Lehmann's bounds on three ¹Σ⁺ levels of two electrons on charges 5/4 and 1 at R = 1 bohr

Two electrons move in the continuum around fixed point charges: X(1) and X(2) are a distance R apart, where R = 1. In atomic units Ĥ = h₁ + h₂ + 1/r₁₂, with h = −∇²/2 − (5/4)/r_X(1) − 1/r_X(2). Energies omit the Coulomb energy among the centres, (5/4)/1 = 1.25. The point group is C∞v, of whose rotations about the z axis only multiples of 45° are used to sort the states. In the sector ¹Σ⁺ (totally symmetric), the levels are E₀ ≤ E₁ ≤ …, with each multiplet counted once. Enclose the lowest few together.

Energy bounds are rounded outwards (lower ones and ρ down, upper ones up), and certified gaps are rounded up. Heights above E₀ and their percentages come from the printed bounds.

The states of h below −0.131 are counted by the eigenvalues above 1 of its Birman–Schwinger kernel. Expanding that in 1300 Sturmians, with a bound on the rest, shows that eigenvalue number 31 is at most 0.906, so there are only 30: 10×σ + 6×π + 3×δ + φ. Gaussian orbitals |i⟩ approximate those, and 4×σ + 3×π + δ more allow for correlation. Bounds on their residuals prove h ≥ Σ eᵢ|i⟩⟨i| − 0.131(1 − P), where P projects on all 42. These are the main ones used below, with their radius about the centre of charge, their mean inverse distance from each kind of centre (which shows where they sit) and their e:

orbital | √⟨r²⟩ | ⟨1/r_X(1)⟩ | ⟨1/r_X(2)⟩ | e
1σ | 1.07 | 1.38 | 1.21 | −1.7755
2σ | 2.10 | 0.71 | 0.74 | −0.7315
3σ | 3.46 | 0.43 | 0.41 | −0.5251
4σ | 5.5 | 0.28 | 0.29 | −0.3065
5σ | 4.9 | 0.26 | 0.26 | −0.2861
6σ | 7.2 | 0.21 | 0.20 | −0.2479
7σ | 10 | 0.15 | 0.16 | −0.1684

Without repulsion a configuration has its bare energy, the sum of its e. A state with an electron outside P is only known to lie above −1.7755 − 0.131 = −1.9065, a ceiling on every bound from these orbitals. Bazley's projection restores part of the repulsion: by Cauchy–Schwarz, 1/r₁₂ is at least the operator that is (Q r₁₂ Q)⁻¹ on a set Q of configurations and 0 elsewhere, so that replacement lowers every level.

Alone in Q, a configuration is lifted by 1/⟨r₁₂⟩, which is less than its true ⟨1/r₁₂⟩, while the others stay at their bare energies. The lowest few are:

sector | configuration | bare | ⟨r₁₂⟩ | bare + 1/⟨r₁₂⟩ | ⟨1/r₁₂⟩
¹Σ⁺ | (1σ)² | −1.7755 − 1.7755 = −3.5510 | 1.371 | −2.82 | 0.968
¹Σ⁺ | 1σ 2σ | −1.7755 − 0.7315 = −2.5070 | 1.945 | −1.99 | 0.717
¹Σ⁺ | 1σ 3σ | −1.7755 − 0.5251 = −2.3006 | 3.333 | −2.00 | 0.418
¹Σ⁺ | 1σ 4σ | −1.7755 − 0.3065 = −2.0820 | 5.177 | −1.89 | 0.279
¹Σ⁺ | 1σ 5σ | −1.7755 − 0.2861 = −2.0616 | 4.661 | −1.85 | 0.259
¹Σ⁺ | 1σ 6σ | −1.7755 − 0.2479 = −2.0234 | 6.873 | −1.88 | 0.203
¹Σ⁺ | 1σ 7σ | −1.7755 − 0.1684 = −1.9439 | 9.656 | −1.84 | 0.151

That projection supplies a ρ ≤ Eₙ. Take the lowest n Ritz functions ψ of K correlated Gaussians, with upper bounds λ and residuals r = (Ĥ − λ)ψ. If their matrix of (Ĥ − x)(Ĥ − ρ) has k negative eigenvalues, then at least k levels lie between x and ρ, so Eₙ₋ₖ > x. That is Lehmann's bound. Even with half its kinetic energy, h is certified to stay above −2.8. So with T the electrons' kinetic energy and any s > 0, Ĥ + c ≥ (T + s)/2 for c = 5.6 + s/2. Dividing the product by Ĥ + c gives a weighted bound, in which (ρ + c)μ takes the place of ‖r‖² when x is near λ, for a certified μ ≥ 2⟨r|(T + s)⁻¹|r⟩. For comparison, "one by one" estimates the gap from applying that to single functions from the top down, each taking as its ρ the better of the result for the level above and Bazley's bound on it.

¹Σ⁺ has 14·15/2 (σ⊗σ) + 9·10/2 (π⊗π) + 4·5/2 (δ⊗δ) + 1·2/2 (φ⊗φ) = 161 configurations. With Q made from the lowest orbitals:

orbitals | size of Q | E₀ ≥ | E₁ ≥ | E₂ ≥ | E₃ ≥
1 | 1 | −2.8219 | −2.5070 | −2.3006 | −2.0820
2 | 3 | −2.8152 | −2.3006 | −2.0820 | −2.0616
4 | 4 | −2.8114 | −2.3006 | −2.0820 | −2.0616
5 | 7 | −2.7985 | −2.0820 | −2.0616 | −2.0234
7 | 16 | −2.7966 | −2.0234 | −2.0060 | −1.9778
13 | 22 | −2.7951 | −2.0234 | −2.0047 | −1.9776
18 | 47 | −2.7913 | −2.0039 | −1.9830 | −1.9346
30 | 83 | −2.7894 | −2.0038 | −1.9826 | ceiling
37 | 113 | −2.7801 | −1.9978 | −1.9812 | ceiling
42 | 161 | −2.7271 | −1.9885 | −1.9717 | ceiling

Take n = 3, ρ = −1.907, s = 2 and c = 6.6. In brackets is each Ritz value's gap to its weighted lower bound, with both rounded outwards:

K | λ₀ | λ₁ | λ₂ | seconds
12 | −2.672 (2.567) | −1.943 (2.905) | −1.931 (0.975) | 0.5
24 | −2.686 (0.804) | −1.967 (0.950) | −1.959 (0.794) | 1.1
48 | −2.691 (0.014) | −1.9803 (0.2149) | −1.9645 (0.1592) | 2.4
96 | −2.6923 (0.0015) | −1.9818 (0.0221) | −1.9653 (0.0182) | 6.8
192 | −2.69239 (0.00013) | −1.9819 (0.0020) | −1.9654 (0.0015) | 22
384 | −2.6924004 (0.0000096) | −1.98195 (0.00024) | −1.96547 (0.00013) | 84

At K = 384, the certified gaps compare with the estimates from the matrix's diagonal alone:

level | ‖r‖²/(ρ − λ) | unweighted gap | μ(ρ + c)/(ρ − λ) | weighted gap | one by one
E₀ | 0.0226/0.7854004 ≈ 0.029 | 0.029 | 1.58×10⁻⁶·4.693/0.7854004 ≈ 9.4×10⁻⁶ | 0.0000096 | 1.0×10⁻⁵
E₁ | 0.0276/0.07495 ≈ 0.37 | 0.42 | 3.66×10⁻⁶·4.693/0.07495 ≈ 0.00023 | 0.00024 | 0.0010
E₂ | 0.0252/0.05847 ≈ 0.43 | 0.39 | 1.53×10⁻⁶·4.693/0.05847 ≈ 0.00012 | 0.00013 | 0.00012

level | leading configurations (uncertified) | best enclosure | height above E₀
E₀ | (1σ)² 93% | [−2.6924100, −2.6924004] | —
E₁ | 1σ 2σ 57%, 1σ 4σ 41% | [−1.98219, −1.98195] | [0.7102104, 0.7104600] (±0.018%)
E₂ | 1σ 3σ 63%, 1σ 6σ 32% | [−1.96560, −1.96547] | [0.7268004, 0.7269400] (±0.0096%)